Building a superpotential for an ion with a frozen exponential core, one function at a time

In the continuum in three dimensions, H = −½∇² + V(r) in atomic units, with V(r) = −2/r − 2(1/r + 1)e^(−2r). Bound the lowest level E with ℓ = 2 and with ℓ = 4 by factorizing H. Errors are relative to the binding energy.

Bounds are rounded outwards (lower ones down, upper ones up). Errors come from the printed numbers, unless stated otherwise.

For ℓ = 2 and any φ(r), let A = d/dr − 3/r + φ. On reduced radial functions H = ½A†A + L, where L = V + ½(φ′ + 6φ/r − φ²), so E ≥ inf L (Barta), as A†A ≥ 0. If the solution of Au = 0 has a finite norm and energy, it gives the upper bound ⟨L⟩. Maximizing inf L is a convex problem. Of 27 candidate terms, each step adds the one that does best and can be rounded and proved in interval arithmetic, with near ties going to the shorter formula. A few of the others, picked by rank, are compared with it, using unrounded and uncertified optima. The tables give each step's bounds, L at a few radii, and the time to round and prove the lower bound. Errors are measured from the middle of the node count's interval.

1. Alone, 1/(5 + r) leaves an error of 15%. Using 1/√r instead would make it 1.1 times as large, and using e^(−0.2r) instead would make it 1.9 times as large. With φ = 6.7/(5 + r), L = −2/r + 20.1/(r(5 + r)) − 25.795/(5 + r)² − 2e^(−2r)/r − 2e^(−2r) ≥ −0.262, tightest at r ≈ 4.2. Here u = r³ (5 + r)^(−6.7).
2. Adding r e^(−0.5r) removes 76% of the error. That gain would be 80% as large with r/(4 + r²), 5.0% with 1/√r and 2.0% with 1/(1 + r). With φ = 10/(5 + r) − 0.7r e^(−0.5r), L = −2/r + 30/(r(5 + r)) − 2.45e^(−0.5r) + 0.175r e^(−0.5r) − 55/(5 + r)² + 7r e^(−0.5r)/(5 + r) − 0.245r²e^(−r) − 2e^(−2r)/r − 2e^(−2r) ≥ −0.2364, tightest at r ≈ 3.1. Here u = r³ (5 + r)⁻¹⁰ exp(−2.8e^(−0.5r) − 1.4r e^(−0.5r)).
3. Adding a constant removes 81% of the error. That gain would be about as large with r e^(−0.05r), 96% with r e^(−0.0025r²) and under 1% with 1/r. With φ = 5.3/(5 + r) − 0.36r e^(−0.5r) + 0.3125, L = −1.0625/r − 0.048828125 + 15.9/(r(5 + r)) − 1.65625/(5 + r) − 1.26e^(−0.5r) + 0.2025r e^(−0.5r) − 16.695/(5 + r)² + 1.908r e^(−0.5r)/(5 + r) − 0.0648r²e^(−r) − 2e^(−2r)/r − 2e^(−2r) ≥ −0.23, tightest at r ≈ 2.9 and 6.6.
4. Adding e^(−r) removes 76% of the error. That gain would be 93% as large with 1/√r. With φ = 0.4/(5 + r) − 0.009r e^(−0.5r) + 0.6555 + 0.702e^(−r), φ′ = −0.4/(5 + r)² + 0.0045(r − 2)e^(−0.5r) − 0.702e^(−r) and L ≥ −0.22885, tightest at r ≈ 3.5 and 8.0.
5. Adding e^(−0.05r) removes 83% of the error. That gain would be 99% as large with 1/(20 + r). With φ = −2.4/(5 + r) + 0.11r e^(−0.5r) + 0.6626 + 1.0444e^(−r) + 0.28388e^(−0.05r), φ′ = 2.4/(5 + r)² + 0.055(2 − r)e^(−0.5r) − 1.0444e^(−r) − 0.014194e^(−0.05r) and L ≥ −0.228542, tightest at r ≈ 3.2, 6.1 and 11.

A validated node count gives −0.228480220 < E < −0.228480219.
step | lower | error | upper | error | L(1) | L(3) | L(4.8) | L(7) | L(10) | time
1 | −0.262 | 15% | −0.215 | 5.9% | 0.092 | −0.239 | −0.258 | −0.226 | −0.181 | 20 ms
2 | −0.2364 | 3.5% | −0.2270 | 0.65% | 0.1685 | −0.2362 | −0.2332 | −0.2352 | −0.2188 | 50 ms
3 | −0.23 | 0.67% | −0.228406 | 0.032% | −0.2148 | −0.2300 | −0.2288 | −0.2298 | −0.2203 | 90 ms
4 | −0.22885 | 0.16% | −0.2284790 | 0.00053% | −0.22778 | −0.22864 | −0.22859 | −0.22879 | −0.22859 | 0.1 s
5 | −0.228542 | 0.027% | −0.22847984 | 0.00017% | −0.22319 | −0.228530 | −0.228517 | −0.228530 | −0.228531 | 0.3 s

Refitting without one term multiplies the final unrounded error by 4.8 (1/(5 + r)), 4.6 (r e^(−0.5r)), 38 (a constant), 23 (e^(−r)) and 6.2 (e^(−0.05r)). At step 5 the dual optimum (uncertified), the lowest-energy distribution that these terms can't rule out, puts probabilities 0.036, 0.393, 0.521 and 0.050 at r ≈ 1.48, 3.26, 6.00 and 10.9. Its ⟨r⟩ ≈ 5.01 and ⟨V⟩ ≈ −0.480 compare with the true 5.00 and −0.480.

For ℓ = 4, L = V + ½(φ′ + 10φ/r − φ²).

1. Alone, 1/√r leaves an error of 11%. Using 1/(10 + r) instead would make it 1.1 times as large, and using e^(−0.05r) instead would make it 1.3 times as large. With φ = 1.4/√r, L = 6.65/r^(3/2) − 2.98/r − 2e^(−2r)/r − 2e^(−2r) ≥ −0.0887, tightest at r ≈ 11. Here u = r⁵ exp(−2.8√r).
2. Adding r/√(100 + r²) removes 97% of the error. That gain would be 96% as large with r e^(−0.05r). With φ = 0.64/√r + 0.2797r/√(100 + r²), L = 3.04/r^(3/2) − 2.2048/r + 1.53835/√(100 + r²) − 0.179008√r/√(100 + r²) − 0.039116045r²/(100 + r²) − 0.13985r²/(100 + r²)^(3/2) − 2e^(−2r)/r − 2e^(−2r) ≥ −0.08026, tightest at r ≈ 7.2 and 14. Here u = r⁵ exp(−1.28√r − 0.2797√(100 + r²)).
3. Adding r e^(−0.0025r²) removes 71% of the error. That gain would be 75% as large with r/√(2500 + r²). With φ = 0.64/√r + 0.306r/√(100 + r²) − 0.002305r e^(−0.0025r²), φ′ = −0.32/r^(3/2) + 30.6/(100 + r²)^(3/2) + 0.000011525(r² − 200)e^(−0.0025r²) and L ≥ −0.080077, tightest at r ≈ 7.7 and 14.

A validated node count gives −0.08000268 < E < −0.08000267.
step | lower | error | upper | error | L(5) | L(9.5) | L(13) | L(18) | L(30) | time
1 | −0.0887 | 11% | −0.0761 | 4.9% | −0.0013 | −0.0866 | −0.0874 | −0.0785 | −0.0589 | 20 ms
2 | −0.08026 | 0.32% | −0.0799951 | 0.0095% | −0.07770 | −0.08010 | −0.08023 | −0.07994 | −0.07654 | 60 ms
3 | −0.080077 | 0.093% | −0.0800015 | 0.0015% | −0.07715 | −0.080022 | −0.080069 | −0.080011 | −0.080031 | 0.1 s

At step 3 the dual optimum (uncertified), the lowest-energy distribution that these terms can't rule out, puts probabilities 0.198, 0.754 and 0.048 at r ≈ 7.60, 14.4 and 29.0. Its ⟨r⟩ ≈ 13.8 and ⟨V⟩ ≈ −0.160 compare with the true 13.7 and −0.160.

These factorizations alone put the excitation energy between 0.14840 and 0.14855.